Lehmann's bounds on three ¹A₁ levels of Li₂H₂⁶⁺ (square, R = 1.25 bohr)

Two electrons move in the continuum around fixed nuclei: Li(1), Li(2), H(1) and H(2) go round a square of side R, where R = 1.25. In atomic units Ĥ = h₁ + h₂ + 1/r₁₂, with h = −∇²/2 − 3/r_Li(1) − 3/r_Li(2) − 1/r_H(1) − 1/r_H(2). Energies omit the nuclear repulsion, 1/1.25 + 2·3/1.25 + 9/1.25 + 2·3/1.768 ≈ 16.194. The point group is C2v, with Li(1) at (0, 0.63, 0.31), Li(2) at (0, −0.63, 0.31), H(1) at (0, −0.63, −0.94) and H(2) at (0, 0.63, −0.94). In the sector ¹A₁ (totally symmetric), the levels are E₀ ≤ E₁ ≤ …, with each multiplet counted once. Enclose the lowest few together.

Energy bounds are rounded outwards (lower ones and ρ down, upper ones up), and certified gaps are rounded up. Heights above E₀ and their percentages come from the printed bounds.

The states of h below −1.69 are counted by the eigenvalues above 1 of its Birman–Schwinger kernel. Expanding that in 2024 Sturmians, with a bound on the rest, shows that eigenvalue number 28 is at most 0.971, so there are only 27: 11×a₁ + 7×b₂ + 6×b₁ + 3×a₂. Gaussian orbitals |i⟩ approximate those, and 5×a₁ + 2×b₁ + 4×b₂ + a₂ more allow for correlation. Bounds on their residuals prove h ≥ Σ eᵢ|i⟩⟨i| − 1.69(1 − P), where P projects on all 39. These are the main ones used below, with their radius about the centre of charge, their mean inverse distance from each kind of centre (which shows where they sit) and their e:

orbital | √⟨r²⟩ | ⟨1/r_Li(1)⟩ | ⟨1/r_H(1)⟩ | e
1a₁ | 0.795 | 1.88 | 0.72 | −8.794
1b₂ | 0.896 | 2.03 | 0.70 | −7.666
2a₁ | 1.16 | 0.88 | 1.19 | −5.227
2b₂ | 1.5 | 0.79 | 1.09 | −3.898
3a₁ | 1.6 | 0.86 | 0.62 | −3.791
4a₁ | 1.4 | 0.99 | 0.60 | −3.749
5a₁ | 1.7 | 0.69 | 0.71 | −3.076

Without repulsion a configuration has its bare energy, the sum of its e. A state with an electron outside P is only known to lie above −8.794 − 1.69 = −10.484, a ceiling on every bound from these orbitals. Bazley's projection restores part of the repulsion: by Cauchy–Schwarz, 1/r₁₂ is at least the operator that is (Q r₁₂ Q)⁻¹ on a set Q of configurations and 0 elsewhere, so that replacement lowers every level.

Alone in Q, a configuration is lifted by 1/⟨r₁₂⟩, which is less than its true ⟨1/r₁₂⟩, while the others stay at their bare energies. The lowest few are:

sector | configuration | bare | ⟨r₁₂⟩ | bare + 1/⟨r₁₂⟩ | ⟨1/r₁₂⟩
¹A₁ | (1a₁)² | −8.794 − 8.794 = −17.588 | 0.9608 | −16.55 | 1.41
¹A₁ | (1b₂)² | −7.666 − 7.666 = −15.332 | 1.070 | −14.40 | 1.41
¹A₁ | 1a₁ 2a₁ | −8.794 − 5.227 = −14.021 | 1.329 | −13.27 | 0.961
¹A₁ | 1a₁ 3a₁ | −8.794 − 3.791 = −12.585 | 1.565 | −11.95 | 0.921
¹A₁ | 1a₁ 4a₁ | −8.794 − 3.749 = −12.543 | 1.405 | −11.83 | 0.968
¹A₁ | 1a₁ 5a₁ | −8.794 − 3.076 = −11.870 | 1.790 | −11.31 | 0.700
¹A₁ | 1b₂ 2b₂ | −7.666 − 3.898 = −11.564 | 1.641 | −10.95 | 0.810

That projection supplies a ρ ≤ Eₙ. Take the lowest n Ritz functions ψ of K correlated Gaussians, with upper bounds λ and residuals r = (Ĥ − λ)ψ. If their matrix of (Ĥ − x)(Ĥ − ρ) has k negative eigenvalues, then at least k levels lie between x and ρ, so Eₙ₋ₖ > x. That is Lehmann's bound. Even with half its kinetic energy, h is certified to stay above −14.3. So with T the electrons' kinetic energy and any s > 0, Ĥ + c ≥ (T + s)/2 for c = 28.6 + s/2. Dividing the product by Ĥ + c gives a weighted bound, in which (ρ + c)μ takes the place of ‖r‖² when x is near λ, for a certified μ ≥ 2⟨r|(T + s)⁻¹|r⟩. For comparison, "one by one" estimates the gap from applying that to single functions from the top down, each taking as its ρ the better of the result for the level above and Bazley's bound on it.

¹A₁ has 16·17/2 (a₁⊗a₁) + 11·12/2 (b₂⊗b₂) + 8·9/2 (b₁⊗b₁) + 4·5/2 (a₂⊗a₂) = 248 configurations. With Q made from the lowest orbitals:

orbitals | size of Q | E₀ ≥ | E₁ ≥ | E₂ ≥ | E₃ ≥
1 | 1 | −16.548 | −15.332 | −14.021 | −12.585
2 | 2 | −16.488 | −14.242 | −14.021 | −12.585
3 | 4 | −16.480 | −14.240 | −13.250 | −12.585
4 | 5 | −16.476 | −14.238 | −13.250 | −12.585
6 | 10 | −16.453 | −14.219 | −13.228 | −12.543
9 | 18 | −16.449 | −14.177 | −13.225 | −11.909
13 | 34 | −16.443 | −14.173 | −13.196 | −11.905
27 | 121 | −16.434 | −14.151 | −13.188 | −11.878
33 | 184 | −16.410 | −14.117 | −13.163 | −11.847
39 | 248 | −16.385 | −14.047 | −13.147 | −11.828

Take n = 3, ρ = −11.828, s = 5 and c = 31.1. In brackets is each Ritz value's gap to its weighted lower bound, with both rounded outwards:

K | λ₀ | λ₁ | λ₂ | seconds
12 | −16.279 (0.493) | −13.856 (1.434) | −13.004 (2.076) | 0.7
24 | −16.322 (0.102) | −13.923 (0.287) | −13.072 (0.921) | 1.7
48 | −16.331 (0.023) | −13.935 (0.070) | −13.099 (0.206) | 5.0
96 | −16.3331 (0.0039) | −13.937 (0.013) | −13.105 (0.032) | 14
192 | −16.33345 (0.00051) | −13.9383 (0.0016) | −13.1060 (0.0042) | 46
384 | −16.333492 (0.000095) | −13.93835 (0.00032) | −13.10613 (0.00076) | 180

At K = 384, the certified gaps compare with the estimates from the matrix's diagonal alone:

level | ‖r‖²/(ρ − λ) | unweighted gap | μ(ρ + c)/(ρ − λ) | weighted gap | one by one
E₀ | 0.630/4.505492 ≈ 0.14 | 0.15 | 2.20×10⁻⁵·19.272/4.505492 ≈ 9.4×10⁻⁵ | 0.000095 | 0.00016
E₁ | 0.812/2.11035 ≈ 0.38 | 0.39 | 3.36×10⁻⁵·19.272/2.11035 ≈ 0.00031 | 0.00032 | 0.00073
E₂ | 0.500/1.27813 ≈ 0.39 | 0.39 | 4.97×10⁻⁵·19.272/1.27813 ≈ 0.00075 | 0.00076 | 0.00075

level | leading configurations (uncertified) | best enclosure | height above E₀
E₀ | (1a₁)² 95% | [−16.333587, −16.333492] | —
E₁ | (1b₂)² 91% | [−13.93867, −13.93835] | [2.394822, 2.395237] (±0.0087%)
E₂ | 1a₁ 2a₁ 95% | [−13.10689, −13.10613] | [3.226602, 3.227457] (±0.013%)